Free energy of the three-species Widom–Rowlinson gas on the square–octagon lattice

The infinite square–octagon lattice has sites A, B, C and D in each cell (x,y). The bonds are A–B, A–C, A–D(0,−1), B–C(−1,0), B–D, C–D and their translates, where a bare letter means cell 0. Each site is empty (0, with n = 0) or holds a particle a, b or c (n = 1). cᵢⱼ is 1 for two particles of different species and otherwise 0. The Boltzmann weight has a factor (1 − cᵢⱼ) for each bond and 10^nᵢ for each site. Z sums these weights on a box of N sites with free boundaries. Bound p = lim (ln Z)/N, which is −βf per site.

Bounds are rounded outwards (lower ones down, upper ones up), and the gaps between them come from the printed numbers.

Give the states 0, a, b, c independent probabilities (1/11, 0, 10/11, 0) on every site, which breaks no exclusion. By Gibbs–Bogoliubov, p is at least any state's entropy plus its mean log weight, here 0.3046 + (10/11) ln 10, so p ≥ 2.3978.

Order the sites by y, then x, then letter, and write the weight as a product of one factor W per site, which depends on that site and on a few earlier ones, its shield. Summing over the last site turns its W into a number R(shield), and so on backwards, so each site multiplies Z by between min R and max R. Moving a positive factor from some sites in one W to their translates in another leaves p unchanged, and can make R more even. Each site is numbered 0, and its shield 1, 2, … is the first k of its list, but always includes those before the semicolon, with which it interacts.
A: D(0,−1); C(−1,0), D(1,−1), D(−1,0), D(2,−1), D(3,−1)
B: A, C(−1,0); D(1,−1), D(−1,0), D(2,−1), D(−2,0)
C: A; B, D(1,−1), D(2,−1), D(−1,0), D(3,−1)
D: C, B; D(−1,0), D(−2,0), D(1,−1), D(2,−1)
Shield states are listed up to permuting the species. States that break an exclusion within the shield cannot occur, and are left out.

With nothing moved, only the sites that interact with site 0 matter.
A: W = (1 − c₀₁) · 10^n₀, so R(0) = 1 + 3×10 = 31, R(a) = 1 + 10 = 11.
B: W = (1 − c₀₁)(1 − c₀₂) · 10^n₀, so R(00) = 1 + 3×10 = 31, R(0a) = R(a0) = R(aa) = 1 + 10 = 11, R(ab) = 1.
C: W = (1 − c₀₁) · 10^n₀, so R(0) = 1 + 3×10 = 31, R(a) = 1 + 10 = 11.
D: W = (1 − c₀₁)(1 − c₀₂) · 10^n₀, so R(00) = 1 + 3×10 = 31, R(0a) = R(a0) = R(aa) = 1 + 10 = 11, R(ab) = 1.
Hence 11 × 1 × 11 × 1 ≤ e^(4p) ≤ 31 × 31 × 31 × 31, and 1.198 ≤ p ≤ 3.434.

At k = 1, move factors from 1 of A to 0 of D; 2 of B to 0 of C; 1 of C to 0 of A and 2 of D to 0 of B.
A: W = (1 − c₀₁) · 10^n₀ · (5/2)^(−n₀ + n₁), so R(0) = 1 + 3×4 = 13, R(a) = 5/2 + 10 = 25/2.
B: W = (1 − c₀₁)(1 − c₀₂) · 10^n₀ · 3^n₂ · (1/5)^n₀, so R(00) = 1 + 3×2 = 7, R(0a) = R(aa) = 3 + 6 = 9, R(a0) = R(ab) = 1 + 2 = 3.
C: W = (1 − c₀₁) · 10^n₀ · (1/3)^n₀ · (5/2)^n₁, so R(0) = 1 + 3×10/3 = 11, R(a) = 5/2 + 25/3 = 65/6.
D: W = (1 − c₀₁)(1 − c₀₂) · 10^n₀ · (2/5)^n₀ · 5^n₂, so R(00) = 1 + 3×4 = 13, R(0a) = R(aa) = 5 + 20 = 25, R(a0) = R(ab) = 1 + 4 = 5.
Hence 25/2 × 3 × 65/6 × 5 ≤ e^(4p) ≤ 13 × 9 × 11 × 25, and 1.904 ≤ p ≤ 2.595.

At k = 2, move factors from 1 of A to 0 of D; 1 of B to 0 of A; 1 of C to 0 of A; 2 of D to 0 of B; 1 of D to 0 of C; 1,2 of D to 0,2 of C and 1,2 of B to 0,2 of A.
A: W = (1 − c₀₁) · 10^n₀ · (5/2)^n₁ · (1/3)^n₀ · (1/2)^(c₀₂ + n₀), so R(00) = 1 + 3×5/3 = 6, R(0a) = 1 + 5/3 + 2×5/6 = 13/3, R(a0) = R(aa) = 5/2 + 25/6 = 20/3, R(ab) = 5/2 + 25/12 = 55/12.
B: W = (1 − c₀₁)(1 − c₀₂) · 10^n₀ · 3^n₁ · (1/2)^(−c₁₂ + n₀), so R(00) = 1 + 3×5 = 16, R(0a) = R(ab) = 1 + 5 = 6, R(a0) = R(aa) = 3 + 15 = 18.
C: With the exclusion already obeyed on 1–2, W = (1 − c₀₁) · 10^n₀ · 2^(−n₀ + n₁) · (3/2)^(n₀n₂) · (1/4)^c₀₂, so R(00) = 1 + 3×5 = 16, R(0a) = 1 + 15/2 + 2×15/8 = 49/4, R(a0) = 2 + 10 = 12, R(aa) = 2 + 15 = 17.
D: W = (1 − c₀₁)(1 − c₀₂) · 10^n₀ · (2/5)^n₀ · 2^(n₁ + n₂) · (2/3)^(n₁n₂) · 4^c₁₂, so R(00) = 1 + 3×4 = 13, R(0a) = R(a0) = 2 + 8 = 10, R(aa) = 8/3 + 32/3 = 40/3, R(ab) = 32/3.
Hence 13/3 × 6 × 12 × 10 ≤ e^(4p) ≤ 20/3 × 18 × 17 × 40/3, and 2.011 ≤ p ≤ 2.553.

Next, arbitrary moved factors are optimized for each side separately, the lower one by a local search. The upper bound is then the Markov entropy decomposition, which replaces the entropy per site by that of a site given its shield. Gaps are relative to Δ ≈ 2.40, the midpoint of the best bounds.
k | shield states | p ≥ | p ≤ | gap/Δ | time
1 | 14 | 2.398 | 2.533 | 5.6% | 0.2 s
2 | 19 | 2.398 | 2.444 | 1.9% | 0.3 s
3 | 56 | 2.398 | 2.414 | 0.67% | 0.3 s
4 | 156 | 2.3991 | 2.4087 | 0.40% | 0.5 s
5 | 556 | 2.3991 | 2.4026 | 0.15% | 3 s
6 | 2,092 | 2.3991 | 2.4011 | 0.083% | 38 s

The table's best lower bound uses factors that break the symmetry as the product state does. The symmetric ones found give only 2.287. The Bethe approximation, 2.3995, is not excluded by the bounds. At k = 5, the upper bound is 3.434 with nothing moved, 2.5329 with one-site factors, 2.4124 with pairs, 2.4028 with triples and 2.4026 with four-site factors, as with all factors.

The local distribution that attains the k = 6 upper bound has, uncertified, ⟨nᵢ⟩ = 0.899, against 0.909 in the product state. With the weight 10^(nᵢ) changed to w^(nᵢ), w = 25/3 gives p ≤ 2.2394 and w = 12 gives p ≤ 2.5667. As p is convex in ln w, with slope ⟨nᵢ⟩, chords to p ≥ 2.3991 prove 0.875 ≤ ⟨nᵢ⟩ ≤ 0.920, averaged over sites. For the entropy s = p − ⟨nᵢ⟩ ln(10) that means 0.28 ≤ s ≤ 0.39, out of ln 4 = 1.386.